Frustration among seven commuting Pauli strings on three qubits

Each site has a spin ½ with Pauli matrices X, Y, Z, and a string is a product of these. Using the relations among its commuting terms, find the lowest eigenvalue E₀ of
  (a) H = 2X₁Z₂ + 2X₁X₃ − 2Z₂X₃ − 2Y₁X₂Y₃ − Y₁Y₂Z₃ − Z₁Y₂Y₃ + 2Z₁X₂Z₃
  (b) H = −4X₁X₂ + 3X₁Y₃ + 2X₂Y₃ − 5Z₁Z₂Z₃ − 2Z₁Y₂X₃ − 2Y₁Y₂Z₃ + 3Y₁Z₂X₃
  (c) H = −2X₁Z₂ + 5X₁X₃ + 5Z₂X₃ − 2Z₁Y₂Y₃ + 5Z₁X₂Z₃ − 3Y₁Y₂Z₃ − 3Y₁X₂Y₃
  (d) H = −4Y₁Z₂ − 2Y₁Z₃ + 4Z₂Z₃ + 2X₁X₂Y₃ + 3Z₁X₂X₃ + 2X₁Y₂X₃ − 4Z₁Y₂Y₃

(a) Give each string the sign that H favours: g₁ = −X₁Z₂, g₂ = −X₁X₃, g₃ = Z₂X₃, g₄ = Y₁X₂Y₃, g₅ = Y₁Y₂Z₃, g₆ = Z₁Y₂Y₃, g₇ = −Z₁X₂Z₃. With the projectors uₖ = (1 − gₖ)/2,
  H = −12 + 4u₁ + 4u₂ + 4u₃ + 4u₄ + 2u₅ + 2u₆ + 4u₇.

Where a product is −1, at least one factor is −1. Among the frustrated products are
  g₂g₄g₇ = (Z₁X₂Z₃)(−Z₁X₂Z₃) = −1, so u₂ + u₄ + u₇ ≥ 1
  g₂g₅g₆ = (−Z₁Y₂Y₃)(Z₁Y₂Y₃) = −1, so u₂ + u₅ + u₆ ≥ 1
  g₃g₄g₅ = (−Y₁Y₂Z₃)(Y₁Y₂Z₃) = −1, so u₃ + u₄ + u₅ ≥ 1
  g₃g₆g₇ = (Z₁X₂Z₃)(−Z₁X₂Z₃) = −1, so u₃ + u₆ + u₇ ≥ 1
With weights 3, 1, 1 and 1 they add up to 4u₂ + 2u₃ + 4u₄ + 2u₅ + 2u₆ + 4u₇ ≥ 6. No coefficient exceeds H's, so E₀ ≥ −12 + 6 = −6.

The strings g₁, g₂ and g₄ are independent, so some state has g₁ = g₂ = g₄ = 1. In it
  g₃ = g₁g₂ = 1
  g₅ = −g₁g₂g₄ = −1
  g₆ = g₁g₄ = 1
  g₇ = −g₂g₄ = −1
It pays for g₅ and g₇, and has energy −12 + 2 + 4 = −6. The bounds meet, so E₀ = −6.

(b) Let g₁ = X₁X₂, g₂ = −X₁Y₃, g₃ = −X₂Y₃, g₄ = Z₁Z₂Z₃, g₅ = Z₁Y₂X₃, g₆ = Y₁Y₂Z₃, g₇ = −Y₁Z₂X₃. Then
  H = −21 + 8u₁ + 6u₂ + 4u₃ + 10u₄ + 4u₅ + 4u₆ + 6u₇.

Among the frustrated products are
  g₁g₄g₆ = (−Y₁Y₂Z₃)(Y₁Y₂Z₃) = −1, so u₁ + u₄ + u₆ ≥ 1
  g₁g₅g₇ = (Y₁Z₂X₃)(−Y₁Z₂X₃) = −1, so u₁ + u₅ + u₇ ≥ 1
With weights 4 and 4 they add up to 8u₁ + 4u₄ + 4u₅ + 4u₆ + 4u₇ ≥ 8, so E₀ ≥ −21 + 8 = −13.

The strings g₁, g₂ and g₄ are independent, so some state has g₁ = g₂ = g₄ = 1. In it
  g₃ = g₁g₂ = 1
  g₅ = −g₁g₂g₄ = −1
  g₆ = −g₁g₄ = −1
  g₇ = g₂g₄ = 1
It pays for g₅ and g₆, and has energy −21 + 4 + 4 = −13. The bounds meet, so E₀ = −13.

(c) Let g₁ = X₁Z₂, g₂ = −X₁X₃, g₃ = −Z₂X₃, g₄ = Z₁Y₂Y₃, g₅ = −Z₁X₂Z₃, g₆ = Y₁Y₂Z₃, g₇ = Y₁X₂Y₃. Then
  H = −25 + 4u₁ + 10u₂ + 10u₃ + 4u₄ + 10u₅ + 6u₆ + 6u₇.

Among the frustrated products are
  g₁g₄g₇ = (−Y₁X₂Y₃)(Y₁X₂Y₃) = −1, so u₁ + u₄ + u₇ ≥ 1
  g₁g₅g₆ = (−Y₁Y₂Z₃)(Y₁Y₂Z₃) = −1, so u₁ + u₅ + u₆ ≥ 1
  g₂g₄g₆ = (−Y₁Y₂Z₃)(Y₁Y₂Z₃) = −1, so u₂ + u₄ + u₆ ≥ 1
  g₂g₅g₇ = (−Y₁X₂Y₃)(Y₁X₂Y₃) = −1, so u₂ + u₅ + u₇ ≥ 1
With weights 1, 3, 3 and 5 they add up to 4u₁ + 8u₂ + 4u₄ + 8u₅ + 6u₆ + 6u₇ ≥ 12, so E₀ ≥ −25 + 12 = −13.

The strings g₁, g₂ and g₄ are independent, so some state has g₁ = g₂ = g₄ = 1. In it
  g₃ = g₁g₂ = 1
  g₅ = g₁g₂g₄ = 1
  g₆ = −g₂g₄ = −1
  g₇ = −g₁g₄ = −1
It pays for g₆ and g₇, and has energy −25 + 6 + 6 = −13. The bounds meet, so E₀ = −13.

(d) Let g₁ = Y₁Z₂, g₂ = Y₁Z₃, g₃ = −Z₂Z₃, g₄ = −X₁X₂Y₃, g₅ = −Z₁X₂X₃, g₆ = −X₁Y₂X₃, g₇ = Z₁Y₂Y₃. Then
  H = −21 + 8u₁ + 4u₂ + 8u₃ + 4u₄ + 6u₅ + 4u₆ + 8u₇.

Among the frustrated products are
  g₁g₂g₃ = (Z₂Z₃)(−Z₂Z₃) = −1, so u₁ + u₂ + u₃ ≥ 1
  g₁g₄g₇ = (−Z₁Y₂Y₃)(Z₁Y₂Y₃) = −1, so u₁ + u₄ + u₇ ≥ 1
  g₁g₅g₆ = (X₁Y₂X₃)(−X₁Y₂X₃) = −1, so u₁ + u₅ + u₆ ≥ 1
  g₂g₆g₇ = (−Z₁Y₂Y₃)(Z₁Y₂Y₃) = −1, so u₂ + u₆ + u₇ ≥ 1
  g₃g₄g₆ = (X₁Y₂X₃)(−X₁Y₂X₃) = −1, so u₃ + u₄ + u₆ ≥ 1
  g₃g₅g₇ = (−Z₁Y₂Y₃)(Z₁Y₂Y₃) = −1, so u₃ + u₅ + u₇ ≥ 1
With weights 3, 3, 2, 1, 1 and 4 they add up to 8u₁ + 4u₂ + 8u₃ + 4u₄ + 6u₅ + 4u₆ + 8u₇ ≥ 14, so E₀ ≥ −21 + 14 = −7.

The strings g₁, g₂ and g₄ are independent, so some state has g₁ = 1, g₂ = g₄ = −1. In it
  g₃ = −g₁g₂ = 1
  g₅ = −g₂g₄ = −1
  g₆ = g₁g₂g₄ = 1
  g₇ = −g₁g₄ = 1
It pays for g₂, g₄ and g₅, and has energy −21 + 4 + 4 + 6 = −7. The bounds meet, so E₀ = −7.